Stability against breakup of charges (+2, −3, −1, +2) of masses (5, 3, 2, 1) in a plane

Four point charges move in a continuous plane, with H = Σ pᵢ²/2mᵢ + Σᵢ<ⱼ qᵢqⱼ/rᵢⱼ and ħ = 1. Particles 1 to 4 have charges +2, −3, −1, +2 and masses 5, 3, 2, 1. E is the bottom of the spectrum, at zero total momentum. Labels such as 12 name groups of particles. Is there a bound state, and by how much?

All bounds are rounded outwards (lower ones down, upper ones up). Percentages come from the printed numbers and, except the first trial function's, are rounded down.

By the HVZ theorem the continuum starts at the lowest breakup into two fragments. A trial energy proves binding only against lower bounds on those. A fragment with no attraction counts as 0, and a pair with attraction −g/r and ν = 1/mᵢ + 1/mⱼ has −2g²/ν. Triples are bounded below by a verified local energy (Barta) or by their pairs. Upper bounds come from Gaussians or from their own breakups. Rounded outwards:
12: g = 6, ν = 8/15, energy −135
13: g = 2, ν = 0.7, energy [−11.429, −11.428]
24: g = 6, ν = 4/3, energy −54
34: g = 2, ν = 1.5, energy [−5.334, −5.333]
123: [−135.217, −135.000], not shown to be below its pair 12
124: [−144.962, −144.254], at least 6.8% below its pair 12
134: [−11.449, −11.428], not shown to be below its pair 13
234: [−54.093, −54.000], not shown to be below its pair 24

The breakups are:
fragments | their charges | energy
124 + 3 | +1, −1 | [−144.962, −144.254]
12 + 34 | −1, +1 | [−140.334, −140.333]
123 + 4 | −2, +2 | [−135.217, −135.000]
13 + 24 | +1, −1 | [−65.429, −65.428]
234 + 1 | −2, +2 | [−54.093, −54.000]
134 + 2 | +3, −3 | [−11.449, −11.428]
14 + 23 | +4, −4 | 0
The lowest is 124 + 3. If the lowest breakup has oppositely charged fragments, their 1/r tail binds them. Here every breakup is of that type. So the system is bound whatever a trial function gives.

A first trial function is exp(−Σ aᵢⱼrᵢⱼ²), with a₁₂ = 200, a₁₃ = 1.0, a₂₄ = 3.4, a₃₄ = 1.5 and the rest zero. Its kinetic energy is Σaν ≈ (200 × 8/15 + 1.0 × 0.7 + 3.4 × 4/3 + 1.5 × 1.5) ≈ 114.2. Each ⟨1/r⟩ is √(2π/Ω), where Ω is the pair's resistance in a network of conductances aᵢⱼ: Ω₁₂ = 0.004987, Ω₁₃ = 0.4913, Ω₁₄ = 0.2536, Ω₂₃ = 0.4912, Ω₂₄ = 0.2501, Ω₃₄ = 0.4406. The potential energy is −6 × 35.50 − 2 × 3.576 + 4 × 4.978 + 3 × 3.577 − 6 × 5.012 − 2 × 3.776 ≈ −227.1. The total, about −112.9, is 22% short of −144.962.

Sums of such Gaussians, with every aᵢⱼ locally optimized as a random search adds terms, under a growing cap on their widths, give in ball arithmetic the upper bounds U. Margins are relative, and rounded down.
Gaussians | U | margin below −144.962 | below −144.254 (no proof) | seconds
1 | −113.3 | −21.9% | −21.5% | 0.03
3 | −140.5 | −3.08% | −2.61% | 0.07
8 | −144.9 | −0.0428% | 0.447% | 0.2
20 | −146.679 | 1.18% | 1.68% | 0.8
60 | −147.154 | 1.51% | 2.01% | 2.2
200 | −147.207 | 1.54% | 2.04% | 10

U first passes −144.962 with 20 Gaussians. The system is bound, by at least 2.24. A separate splitting of H into triples gives E ≥ −150.26, so the binding energy is at most 6.01.

In the last trial state (⟨1/r⟩ is rounded so as to raise the energy, and ⟨r⟩ is uncertified):
pairs | qᵢqⱼ | ⟨1/r⟩ | ⟨r⟩ | ⟨r⟩ of the pair alone
12 | −6 | 44.179 | 0.0458 | 0.0444
13 | −2 | 4.0939 | 0.408 | 0.175
14 | +4 | 7.7622 | 0.238 | –
23 | +3 | 3.9266 | 0.409 | –
24 | −6 | 9.0221 | 0.234 | 0.111
34 | −2 | 4.9219 | 0.396 | 0.375